Confining the equilibrium size of ¹Σ⁺ in two electrons on three charges 3/4 (line with spacings R and 3R/2)

Two electrons move in the continuum around fixed point charges: X(1), X(2) and X(3) lie on a line in that order, with spacings R and 3R/2. In atomic units Ĥ = h₁ + h₂ + 1/r₁₂ + C/R, with h = −∇²/2 − (3/4)/r_X(1) − (3/4)/r_X(2) − (3/4)/r_X(3). Here C/R is the centres' exact repulsion, so C is (9/16)/1 + (9/16)/1.5 + (9/16)/2.5 = 1.1625. The point group is C∞v, of whose rotations about the z axis only multiples of 45° are used to sort the states. E(R) is the lowest level in ¹Σ⁺ (totally symmetric). Where is its minimum, with the shape held fixed?

Bounds are rounded outwards (lower ones down, upper ones up), and each chord's constant term comes from its rounded slope. Gaps and percentages come from the printed numbers, and the gaps are rounded up.

At each size, h is replaced by certified lower bounds on its levels, and 1/r₁₂ by the smaller (Q r₁₂ Q)⁻¹ on a set Q of orbital pairs. That is Bazley's lower bound on E, and it also gives a ρ below the next level. A normalized ψ of K correlated Gaussians gives the upper bound λ, with residual r = (Ĥ − λ)ψ. For a shift c that makes Ĥ + c positive, (Ĥ − E)(Ĥ − ρ)/(Ĥ + c) ≥ 0. This weighted form of Temple's inequality puts E within the gap μ(ρ + c)/(ρ − λ) of λ, for a certified μ ≥ ⟨r|(Ĥ + c)⁻¹|r⟩, rounded up far enough to cover the rounding of λ. An uncertified scan with a small basis locates the well and guides the choice of sizes. At R = 1.29, where ρ = −0.530 and c = 2.799:

K | λ | weighted gap
8 | −0.844 | 0.0221·2.269/0.314 ≤ 0.160
16 | −0.8516 | 0.00595·2.269/0.3216 ≤ 0.0420
32 | −0.85380 | 0.00124·2.269/0.32380 ≤ 0.00869
64 | −0.85423 | 0.000153·2.269/0.32423 ≤ 0.00108
128 | −0.8542832 | 1.32×10⁻⁵·2.269/0.3242832 ≤ 0.0000924
256 | −0.85428748 | 1.30×10⁻⁶·2.269/0.32428748 ≤ 0.00000910

The well's lowest upper bound is U = −0.85428748, at R = 1.29. Other sizes, each with its own c, can do with fewer Gaussians where they lie well above that:

R | Bazley | ρ | K | λ | weighted gap | best lower bound L | seconds
0.55 | −0.4852 | 0.195 | 8 | −0.448 | 0.0199·3.782/0.643 ≤ 0.118 | −0.4852 | 4.6
1 | −0.8475 | −0.403 | 64 | −0.829329 | 0.000126·2.635/0.426329 ≤ 0.000779 | −0.830108 | 7.2
1.2 | −0.8682 | −0.500 | 128 | −0.8524308 | 1.37×10⁻⁵·2.372/0.3524308 ≤ 0.0000923 | −0.8525231 | 11
1.265 | −0.8691 | −0.523 | 256 | −0.85413994 | 1.26×10⁻⁶·2.299/0.33113994 ≤ 0.00000875 | −0.85414869 | 30
1.283 | −0.8690 | −0.528 | 256 | −0.85427164 | 1.52×10⁻⁶·2.016/0.32627164 ≤ 0.00000940 | −0.85428104 | 30
1.29 | −0.8694 | −0.530 | 256 | −0.85428748 | 1.30×10⁻⁶·2.269/0.32428748 ≤ 0.00000910 | −0.85429658 | 27
1.302 | −0.8692 | −0.534 | 256 | −0.85427045 | 1.40×10⁻⁶·2.004/0.32027045 ≤ 0.00000877 | −0.85427922 | 31
1.32 | −0.8683 | −0.539 | 256 | −0.85414529 | 1.52×10⁻⁶·1.991/0.31514529 ≤ 0.00000961 | −0.85415490 | 29
1.39 | −0.8660 | −0.556 | 128 | −0.852651 | 1.56×10⁻⁵·1.918/0.296651 ≤ 0.000101 | −0.852752 | 9.7
1.65 | −0.8487 | −0.604 | 64 | −0.83783 | 0.000190·1.742/0.23383 ≤ 0.00142 | −0.83925 | 5.9
2.7 | −0.7540 | −0.652 | 16 | −0.7454 | 0.00881·1.388/0.0934 ≤ 0.1310 | −0.7540 | 4.0
5.5 | −0.6360 | −0.599 | 8 | −0.6263 | 0.0167·1.34/0.0273 ≤ 0.8198 | −0.6360 | 4.0
12 | −0.5883 | −0.585 | 8 | −0.5848 | no bound | −0.5883 | 3.7

Scaling lengths by R turns R²Ĥ into a kinetic energy plus R times a fixed potential, so R²E is concave and lies above its chords. Between sizes a and b, R²(E − U) is therefore at least its own chord less |U|(R − a)(b − R). Give each size with L > U the reach w = R√((L − U)/|U|), rounded down. By Cauchy–Schwarz, E stays above U between two sizes whose reaches add up to more than the step between them:

R | L − U | w | w + next w, against the step
0.55 | 0.36908748 | 0.361 | 0.529 > 0.45
1 | 0.02417948 | 0.168 | 0.2225 > 0.2
1.2 | 0.00176438 | 0.0545 | 0.0706 > 0.065
1.265 | 0.00013879 | 0.0161 | 0.01962 > 0.018
1.283 | 0.00000644 | 0.00352 | —
1.29 | −0.00000910 | no reach | —
1.302 | 0.00000826 | 0.00404 | 0.02044 > 0.018
1.32 | 0.00013258 | 0.0164 | 0.0753 > 0.07
1.39 | 0.00153548 | 0.0589 | 0.2769 > 0.26
1.65 | 0.01503748 | 0.218 | 1.143 > 1.05
2.7 | 0.10028748 | 0.925 | 3.705 > 2.8
5.5 | 0.21828748 | 2.78 | 9.47 > 6.5
12 | 0.26598748 | 6.69 | —

For small R, uniting the centres and dropping the electrons' repulsion (1s², charge 9/4) gives E ≥ −5.0625 + 1.1625/R, which is at least 0.75 up to R = 0.2. Its reach there is 0.274, and 0.635 > 0.35 joins it to R = 0.55. For large R, the lowest level of h is above −0.3872 at R = 12 and never falls on stretching (Lieb and Simon), so from there on E ≥ −0.7744 > U. Over all R, then, E is lowest between R = 1.283 and 1.302 (±0.74%). The chords there, rounded down to R²E ≥ 1.41863471 − 2.20175942R and 1.43169587 − 2.21188435R, keep E above −0.8542976 and −0.8543073, so that minimum is in [−0.8543073, −0.85428748]. The minimum is between 0.29178748 and 0.2918073 below separated centres with one 1s electron on a charge 3/4 and one 1s electron on another charge 3/4 (−9/32 − 9/32 = −0.5625), a depth known to ±0.0034%. Other ways of breaking up, or of changing shape, may lie lower. Bazley's bounds alone first exceed U at R = 1 and 1.65, going outwards.